Completing the square for a cosine potential between two walls

(a) A particle on 0 < θ < π, with ψ = 0 at both ends, has H = −d²/dθ² + V with V = −4 cos θ − cos 3θ (ħ²/2m = 1). E₀ is its lowest energy. Bound E₀ from below by factorizing H, and from above by a trial state.
(b) As in (a), with V = −4 cos θ − 10 cos 3θ.
(c) As in (a), with V = −4 cos θ − 16 cos 3θ.

Bounds are rounded outwards (lower ones down, upper ones up). Gaps, and the percentages by which bounds miss, come from the rounded numbers as printed.

(a) Writing ψ = f(θ) sin θ turns H into −∇² + V on f, where ∇²f = f″ + 2f′ cot θ, with weight sin²θ, and V gains the constant 1. With c = cos θ ∈ [−1, 1] and the constant 1 included, V = −4c³ − c + 1.

For real W(θ), integrating ‖f′ + Wf‖² by parts gives H = A†A + U, with A = d/dθ + W and U = V + div W − W², where div W = W′ + 2W cot θ. As A†A ≥ 0, E₀ ≥ inf U, and a number lies under U if the difference can be written with no negative term.

With W = ac sin θ, U = a²c⁴ − 4c³ + (4a − a²)c² − c + 1 − a, and inf U is largest near a = 1.23. For W = (5c/4) sin θ,
  div W = 5c² − 5/4 and W² = 25c²/16 − 25c⁴/16
  U = 25c⁴/16 − 4c³ + 55c²/16 − c − 1/4
  U + 3/8 = 25c⁴/16 − 4c³ + 55c²/16 − c + 1/8 = (25/16)(c² − 32c/25 + 1/4)² + 77c²/800 + 7/256 ≥ 0
so E₀ ≥ −3/8 = −0.375.

Upper bound. The mean energy of any trial state is at least E₀. Take f = 1 + c, so that f′ = −sin θ. Averaging over the normalized measure, ⟨cⁿ⁺²⟩/⟨cⁿ⟩ = (n + 1)/(n + 4) and odd moments vanish, so ⟨c²⟩ = 1/4 and ⟨c⁴⟩ = 1/8. Then
  norm = ⟨c² + 2c + 1⟩ = 1/4 + 1 = 5/4
  kinetic = ⟨−c² + 1⟩ = −1/4 + 1 = 3/4
  potential = ⟨−4c⁵ − 8c⁴ − 5c³ − c² + c + 1⟩ = −1 − 1/4 + 1 = −1/4
and E₀ ≤ (3/4 − 1/4)/(5/4) = 2/5 = 0.4.

A more flexible state does better. Take f = 1 + c + c²/2, so that f′ = (−c − 1) sin θ. With ⟨c⁶⟩ = 5/64 as well,
  norm = ⟨c⁴/4 + c³ + 2c² + 2c + 1⟩ = 1/32 + 1/2 + 1 = 49/32
  kinetic = ⟨−c⁴ − 2c³ + 2c + 1⟩ = −1/8 + 1 = 7/8
  potential = ⟨−c⁷ − 4c⁶ − 33c⁵/4 − 35c⁴/4 − 5c³ + c + 1⟩ = −5/16 − 35/32 + 1 = −13/32
and E₀ ≤ (7/8 − 13/32)/(49/32) = 15/49 < 0.307.

So −0.375 ≤ E₀ ≤ 0.307, a gap of 13% of the zero-point energy (5.27). Numerically (uncertified) E₀ ≈ 0.2737. On the same scale the lower bound misses it by 12%, and the upper bounds 0.400 and 0.307 by 2.4% and 0.63%. In the numerical state, ⟨A†A⟩ makes up 55% of E₀ + 3/8 and ⟨U + 3/8⟩ the other 45%.

(b) With c = cos θ ∈ [−1, 1] and the constant 1 included, V = −40c³ + 26c + 1.

With W = ac² sin θ, U = a²c⁶ − a²c⁴ + (5a − 40)c³ + (26 − 2a)c + 1, and inf U is largest near a = 2.61. For W = (7c²/2) sin θ,
  div W = 35c³/2 − 7c and W² = 49c⁴/4 − 49c⁶/4
  U = 49c⁶/4 − 49c⁴/4 − 45c³/2 + 19c + 1
  U + 8249/1250 = (c + 3/5)²[(1 − c)[(1 − c)[(49/4)(c + 2/5)² + 637/100] + 2881/250] + 1939/2500] + (674/625)(c + 2/5)² ≥ 0
so E₀ ≥ −8249/1250 > −6.6.

Upper bound. Take f = 1 − c, so that f′ = sin θ. Averaging over the normalized measure, ⟨cⁿ⁺²⟩/⟨cⁿ⟩ = (n + 1)/(n + 4) and odd moments vanish, so ⟨c²⟩ = 1/4 and ⟨c⁴⟩ = 1/8. Then
  norm = ⟨c² − 2c + 1⟩ = 1/4 + 1 = 5/4
  kinetic = ⟨−c² + 1⟩ = −1/4 + 1 = 3/4
  potential = ⟨−40c⁵ + 80c⁴ − 14c³ − 51c² + 24c + 1⟩ = 10 − 51/4 + 1 = −7/4
and E₀ ≤ (3/4 − 7/4)/(5/4) = −4/5 = −0.8.

So −6.6 ≤ E₀ ≤ −0.8, a gap of 49% of the zero-point energy (11.9). Numerically (uncertified) E₀ ≈ −2.09. On the same scale the lower bound misses it by 38%, and the upper by 11%. In the numerical state, ⟨A†A⟩ makes up 44% of E₀ + 8249/1250 and ⟨U + 8249/1250⟩ the other 56%.

(c) With c = cos θ ∈ [−1, 1] and the constant 1 included, V = −64c³ + 44c + 1.

With W = (bc² + a) sin θ, U = b²c⁶ + (2ab − b²)c⁴ + (5b − 64)c³ + (a² − 2ab)c² + (3a − 2b + 44)c + 1 − a², and inf U is largest near a = −2.29 and b = 8.00. For W = (23c²/3 − 13/6) sin θ,
  div W = 115c³/3 − 131c/6 and W² = −529c⁶/9 + 92c⁴ − 455c²/12 + 169/36
  U = 529c⁶/9 − 92c⁴ − 77c³/3 + 455c²/12 + 133c/6 − 133/36
  U + 6833/972 = (c + 2/3)²[(529/9)(c² − 2c/3 − 7/20)² + 1127c²/810 + (84149/291600 − 112c/1215)] + (23/648)(c + 4/9)² ≥ 0
so E₀ ≥ −6833/972 > −7.1.

Upper bound. Take f = 1 − 2c, so that f′ = 2 sin θ. Averaging over the normalized measure, ⟨cⁿ⁺²⟩/⟨cⁿ⟩ = (n + 1)/(n + 4) and odd moments vanish, so ⟨c²⟩ = 1/4 and ⟨c⁴⟩ = 1/8. Then
  norm = ⟨4c² − 4c + 1⟩ = 1 + 1 = 2
  kinetic = ⟨−4c² + 4⟩ = −1 + 4 = 3
  potential = ⟨−256c⁵ + 256c⁴ + 112c³ − 172c² + 40c + 1⟩ = 32 − 43 + 1 = −10
and E₀ ≤ (3 − 10)/2 = −7/2 = −3.5.

So −7.1 ≤ E₀ ≤ −3.5, a gap of 26% of the zero-point energy (13.8). Numerically (uncertified) E₀ ≈ −6.24. On the same scale the lower bound misses it by 6.2%, and the upper by 20%. In the numerical state, ⟨A†A⟩ makes up 28% of E₀ + 6833/972 and ⟨U + 6833/972⟩ the other 72%.